Li₄Be¹⁵⁺ as a trigonal bipyramid: a lower bound from the local energy of a combination of Slater functions

An electron moves around these fixed nuclei, with positions (x, y, z) in bohr:
  1: charge 4 at (0.363, 0, 0)
  2: charge 3 at (−0.33, 0.4, 0)
  3: charge 3 at (−0.33, −0.4, 0)
  4: charge 3 at (−0.099, 0, 0.656)
  5: charge 3 at (−0.099, 0, −0.656)
E is the ground-state energy. In atomic units, without the constant repulsion between the nuclei, H = −∇²/2 + V, where V is the sum over the nuclei of −(charge)/(distance from the nucleus). Write Δ for ∇².
A variational calculation with many Gaussians gives E ≈ −24.78 (computed). The task is to prove a lower bound without a basis set.

Terms that are alike share a coefficient, and are written as sums:
  Σ is over all the nuclei
  Σ_A is over nucleus 1
  Σ_B is over nuclei 2 and 3
  Σ_C is over nuclei 4 and 5
  Σ_K is over the pairs (1, 2) and (1, 3), 0.80 apart
  Σ_L is over the pairs (1, 4) and (1, 5), 0.80 apart
  Σ_M is over the pair (2, 3), 0.80 apart
  Σ_N is over the pairs (2, 4), (2, 5), (3, 4) and (3, 5), 0.80 apart
  Σ_U is over the triples (1, 2, 4), (1, 2, 5), (1, 3, 4) and (1, 3, 5)
Inside a sum, a, b and d are the electron's distances from the first, second and third nucleus. So |∇a| = 1 and Δa = 2/a, and c = ∇a·∇b is the cosine of the angle between the directions to the two nuclei. Also r² = x² + y² + z².

For a positive function P, which may have cusps but no kink across a surface, the local energy of φ = P is
  W = Hφ/φ = V − ΔP/(2P).
For any state ψ, integration by parts gives ⟨ψ|H − W|ψ⟩ = ∫|∇ψ − ψ∇φ/φ|²/2 ≥ 0, so E ≥ inf W (Barta's inequality). If P is a linear combination of fixed functions, W ≥ a given bound is one linear constraint on the coefficients for each point, so the best bound comes from linear programs, and needs no integrals. Only a few constraints are active. Adding a multiple of f to P changes W at the rate ((V − W)f − Δf/2)/P. The sum of these rates, weighted by the active constraints' Lagrange multipliers, is the rate at which the best bound starts to change, so it gives the coefficient's sign. The exception is an f that outgrows P far away, as a negative coefficient would then make P negative. Limits are for ε → 0⁺. Where W diverges, the constraint is that its leading coefficient is not negative, and the rates are those of that coefficient. The rates use the printed coefficients. Multipliers and optimized values are only computed. The multipliers add up to 1, apart from those where W diverges, and negligible ones are left out. “Proved” means that P > 0 and W ≥ the bound were verified for all configurations by interval arithmetic on boxes, with 1/r as a coordinate far away, and with each pole bounded through its coefficient. Proved bounds are rounded down, and the gaps and their percentages come from the bounds and E as printed.

Far away, W tends to −k²/2 if P falls off as exp(−kr), so the bound can only approach E if k ≤ √(−2E) ≈ 7.04. Start with equal orbitals on all the nuclei, P = Σ(exp(−6a)). At a nucleus, W has a pole with coefficient 6/P minus the charge. For one nucleus of each kind:
  nucleus 1: P ≈ 1.033, coefficient 1.808
  nucleus 2: P ≈ 1.033, coefficient 2.808
  nucleus 4: P ≈ 1.025, coefficient 2.854
No pole is negative, and E ≥ −36.6 is proved, which leaves a gap of 12 to the computed E. W is lowest at (−0.07, 0, 0), 0.43 from nucleus 1, which is constraint (1).

Each new term comes from a scan of simple ones, with exponents and constants sized from the variational calculation. Every candidate in turn is added, with all the coefficients roughly optimized, and is set aside if that fails or makes them very large. One of the rest is picked by how close its bound comes to the computed E, with a penalty for a long formula. The other candidates shown are sampled afterwards, favouring those that gain, but leaving out any that beat it or nearly tie. Pairs of the candidates shown are tried too, though some may be skipped. A pair is kept only if it looks clearly better than those tried that include the term picked and have no tiny coefficient. The search also tries dropping a term that it added earlier. These tries are reported only when they are adopted.

Round 1. About 140 candidates are tried for a term βf, including these:
  f = Σ_L((a + b) exp(−3a − 3b)), Δf = Σ_L((2/a + 2/b − 24 − 6a/b − 6b/a + 18a + 18b − 12c + 18ac + 18bc) exp(−3a − 3b)). It outgrows P far away, so β ≥ 0.
  f = Σ_U(exp(−2a − 2b − 2d)).
  f = Σ_K(exp(−6a)/(0.3 + b)), Δf = Σ_K((−12/(a(0.3 + b)) + 36/(0.3 + b) − 2/(b(0.3 + b)²) + 12c/(0.3 + b)² + 2/(0.3 + b)³) exp(−6a)).
  f = Σ_K((a + b) exp(−3a − 3b)), Δf = Σ_K((2/a + 2/b − 24 − 6a/b − 6b/a + 18a + 18b − 12c + 18ac + 18bc) exp(−3a − 3b)). It outgrows P far away, so β ≥ 0.
With all the coefficients optimized again:
  f | rate at (1) | best β | bound
  Σ_L((a + b) exp(−3a − 3b)) | 3.7 | 5.8 | −31.3
  Σ_U(exp(−2a − 2b − 2d)) | 10 | 5.5 | −28.6
  Σ_K(exp(−6a)/(0.3 + b)) | 5.6 | 1.1 | −35.2
  Σ_K((a + b) exp(−3a − 3b)) | 6.7 | 5.4 | −28.9
Keep Σ_U(exp(−2a − 2b − 2d)), so that P = Σ(exp(−6a)) + β Σ_U(exp(−2a − 2b − 2d)).
With β = 5.5, E ≥ −28.7 is proved, which leaves a gap of 3.9.
At the optimum, the active constraints are:
  (1) (−0.47, 0, 0), 0.42 from nuclei 2 and 3: multiplier 0.92
  (2) (0.37, 0.06, 0), 0.060 from nucleus 1: multiplier 0.08

Round 2. About 140 candidates are tried for a term γf, including these:
  f = Σ_K(exp(−3a − 3b)), Δf = Σ_K((−6/a − 6/b + 18 + 18c) exp(−3a − 3b)).
  f = Σ_B(exp(−10a)), Δf = Σ_B((100 − 20/a) exp(−10a)).
  f = Σ_K((a + b) exp(−3a − 3b)). It outgrows P far away, so γ ≥ 0.
  f = Σ_M((a − b) exp(−6a) + (b − a) exp(−6b)), Δf = Σ_M((2/a − 2/b − 24 + 12b/a + 36a − 36b + 12c) exp(−6a) + (−2/a + 2/b − 24 + 12a/b − 36a + 36b + 12c) exp(−6b)).
With all the coefficients optimized again:
  f | rates at (1), (2) | weighted sum | best γ | bound
  Σ_K(exp(−3a − 3b)) | 0.029, −0.90 | −0.045 | no gain (meaning under about 1% of what is left to gain)
  Σ_B(exp(−10a)) | −1.2, −0.039 | −1.1 | −0.32 | −28.2
  Σ_K((a + b) exp(−3a − 3b)) | 0.39, −1.9 | 0.21 | 3.9 | −28.0
  Σ_M((a − b) exp(−6a) + (b − a) exp(−6b)) | 2.9, 0.038 | 2.7 | 0.68 | −26.9
Keep Σ_M((a − b) exp(−6a) + (b − a) exp(−6b)), so that P = Σ(exp(−6a)) + β Σ_U(exp(−2a − 2b − 2d)) + γ Σ_M((a − b) exp(−6a) + (b − a) exp(−6b)).
With γ = 0.6 and β = 3, E ≥ −26.9 is proved, which leaves a gap of 2.1.

Round 3. So far k = 6. Try other values in P = Σ(exp(−ka)) + β Σ_U(exp(−ka/3 − kb/3 − kd/3)) + γ Σ_M((a − b) exp(−ka) + (b − a) exp(−kb)), with k/3 rounded up to two digits, optimizing the coefficients for each:
  k = 5: −28.55
  k = 5.6: −27.22
  k = 6: −26.88
  k = 6.1: −27.13
  k = 6.6: −28.33
  k = 7: −30.49
So k stays at 6.

Round 4. About 140 candidates are tried for a term δf, including these:
  f = Σ_L(exp(−4.8a − 1.2b)), Δf = Σ_L((−9.6/a − 2.4/b + 1.44(17 + 8c)) exp(−4.8a − 1.2b)).
  f = Σ_N(exp(−6a)/(0.3 + b)), Δf = Σ_N((−12/(a(0.3 + b)) + 36/(0.3 + b) − 2/(b(0.3 + b)²) + 12c/(0.3 + b)² + 2/(0.3 + b)³) exp(−6a)).
  f = Σ_L(ab exp(−3a − 3b)), Δf = Σ_L((2a/b + 2b/a − 6a(2 + c) − 6b(2 + c) + 2c + 18ab(1 + c)) exp(−3a − 3b)). It outgrows P far away, so δ ≥ 0.
  f = Σ_M(exp(−4.8a − 1.2b) + exp(−1.2a − 4.8b)), Δf = Σ_M((−9.6/a − 2.4/b + 1.44(17 + 8c)) exp(−4.8a − 1.2b) + (−2.4/a − 9.6/b + 1.44(17 + 8c)) exp(−1.2a − 4.8b)).
  f = Σ_L(exp(−6b)/(1 + a)), Δf = Σ_L((−12/(b(1 + a)) + 36/(1 + a) − 2/(a(1 + a)²) + 12c/(1 + a)² + 2/(1 + a)³) exp(−6b)).
  f = Σ_N(b exp(−6a)), Δf = Σ_N((2/b − 12b/a + 36b − 12c) exp(−6a)). It outgrows P far away, so δ ≥ 0.
With all the coefficients optimized again:
  f | best δ | bound
  Σ_L(exp(−4.8a − 1.2b)) | 0.20 | −26.70
  Σ_N(exp(−6a)/(0.3 + b)) | −0.13 | −26.76
  Σ_L(ab exp(−3a − 3b)) | no gain
  Σ_M(exp(−4.8a − 1.2b) + exp(−1.2a − 4.8b)) | −0.11 | −26.84
  Σ_L(exp(−6b)/(1 + a)) | −1.3 | −26.48
  Σ_N(b exp(−6a)) | no gain
Keep Σ_L(exp(−6b)/(1 + a)), so that P = Σ(exp(−6a)) + β Σ_U(exp(−2a − 2b − 2d)) + γ Σ_M((a − b) exp(−6a) + (b − a) exp(−6b)) + δ Σ_L(exp(−6b)/(1 + a)).
With δ = −1.3, γ = 0.6 and β = 3, E ≥ −26.52 is proved, which leaves a gap of 1.7.

Round 5. About 140 candidates are tried for a term ηf, including these:
  f = Σ_B(a² exp(−10a)), Δf = Σ_B((6 − 60a + 100a²) exp(−10a)).
  f = x² exp(−6√(0.5 + r²))/(0.5 + r²), Δf = (2/(0.5 + r²) − 42x²/((0.5 + r²)√(0.5 + r²)) − 14x²/(0.5 + r²)² + 36r²x²/(0.5 + r²)² + 30r²x²/((0.5 + r²)²√(0.5 + r²)) + 8r²x²/(0.5 + r²)³) exp(−6√(0.5 + r²)).
  f = Σ_A(exp(−20a)), Δf = Σ_A((400 − 40/a) exp(−20a)).
  f = Σ_C(exp(−20a)), Δf = Σ_C((400 − 40/a) exp(−20a)).
  f = Σ_A(exp(−10a)), Δf = Σ_A((100 − 20/a) exp(−10a)).
With all the coefficients optimized again:
  f | best η | bound
  Σ_B(a² exp(−10a)) | −1.8 | −26.46
  x² exp(−6√(0.5 + r²))/(0.5 + r²) | 22 | −26.18
  Σ_A(exp(−20a)) | −0.065 | −26.39
  Σ_C(exp(−20a)) | no gain
  Σ_A(exp(−10a)) | −0.17 | −26.13
Keep Σ_A(exp(−10a)), so that P = Σ(exp(−6a)) + β Σ_U(exp(−2a − 2b − 2d)) + γ Σ_M((a − b) exp(−6a) + (b − a) exp(−6b)) + δ Σ_L(exp(−6b)/(1 + a)) + η Σ_A(exp(−10a)).
With η = −0.17, δ = −1.26, γ = 0.65 and β = 2.8, E ≥ −26.15 is proved, which leaves a gap of 1.4.

In all, P = Σ(exp(−6a)) + 2.8 Σ_U(exp(−2a − 2b − 2d)) + 0.65 Σ_M((a − b) exp(−6a) + (b − a) exp(−6b)) − 1.26 Σ_L(exp(−6b)/(1 + a)) − 0.17 Σ_A(exp(−10a))
gives E ≥ −26.15. The gap is 5.5% of the binding energy, −E.